Temple and Schur bounds for Ni₃ as a triangle

All 3 sites are Ni²⁺ (s = 1). H = Σ J Sᵢ·Sⱼ over 3 bonds (model values, cm⁻¹):
J = 14 on 2–3
J = 12 on 1–3
J = −8 on 1–2
Bound E(S), the lowest energy of total spin S, and find the ground state's spin.

Bounds are rounded outwards (lower ones down, upper ones up), and the squared elements w and the terms of Schur's sum are rounded up. Errors and differences come from the printed numbers.

With S(…) summing spins, H is H₀ = −8 S₁·S₂ + 12 S(1,2)·S₃ plus V = 2 S₂·S₃. If S(1,2) has spin a, H₀ has Kambe's levels ε = −10 a(a+1) + 6 S(S+1) + 4. Also 2 S₂·S₃ ≥ −2×1×(1 + 1) = −4.

By Weyl, a sector's nth level is at least its nth ε − 4; ρ is this bound for n = 2. Its first Kambe state has ⟨H⟩ = η ≥ E, where each bond of V adds J × projection factors × the dot product of the groups it joins. V's squared elements w to other states follow from 6j symbols, and only nonzero ones are listed. Temple gives E ≥ η − Σw/(ρ − η) if η < ρ. The Schur complement gives E ≥ L if L < ρ and Σ w/(ε − 4 − L) ≤ η − L.

S = 1, 3 multiplets: a = 2 at ε = −44, 1 at −4, 0 at 16.
  η = −44 + 2×(1/2)×(−3) = −47, and ρ = −8.
  To a = 1 at −4: w = 2²×5/12 < 1.6667
  Temple: E ≥ −47 − 1.6667/39 ≥ −47.0428.
  Schur: L = −47.0427 works, as 1.6667/39.0427 ≤ 0.04269 ≤ 0.0427.

S = 2, 2 multiplets: a = 2 at ε = −20, 1 at 20.
  η = −20 + 2×(1/2)×(−1) = −21, and ρ = 16.
  To a = 1 at 20: w = 2²×3/4 = 3
  Temple: E ≥ −21 − 3/37 ≥ −21.0811.
  Schur: L = −21.081 works, as 3/37.081 ≤ 0.08091 ≤ 0.081.

Diagonalization certifies −47.039725 ≤ E(1) ≤ −47.039724. Errors from that upper end, relative to η − E ≈ −47 + 47.039724 = 0.039724, with Schur and Ritz keeping the lowest Kambe states exactly:
  Weyl: ≥ −48 (2417%)
  Temple: ≥ −47.0428 (7.7%)
  1 state: ≥ −47.0427 (7.5%), ≤ −47 (100%)
  2 states: ≥ −47.039731 (0.018%), ≤ −47.039645 (0.20%)
With the true second level, about −5.212, in place of ρ, Temple's formula would give −47 − 1.6667/41.788 ≈ −47.03988, an error of 0.39%.

For other spins Weyl gives E(0) ≥ −20 from a = 1, E(3) ≥ 12 from a = 2. So S = 1 is lowest, by between −21.081 + 47.039724 = 25.958724 and −21 + 47.039725 = 26.039725 cm⁻¹.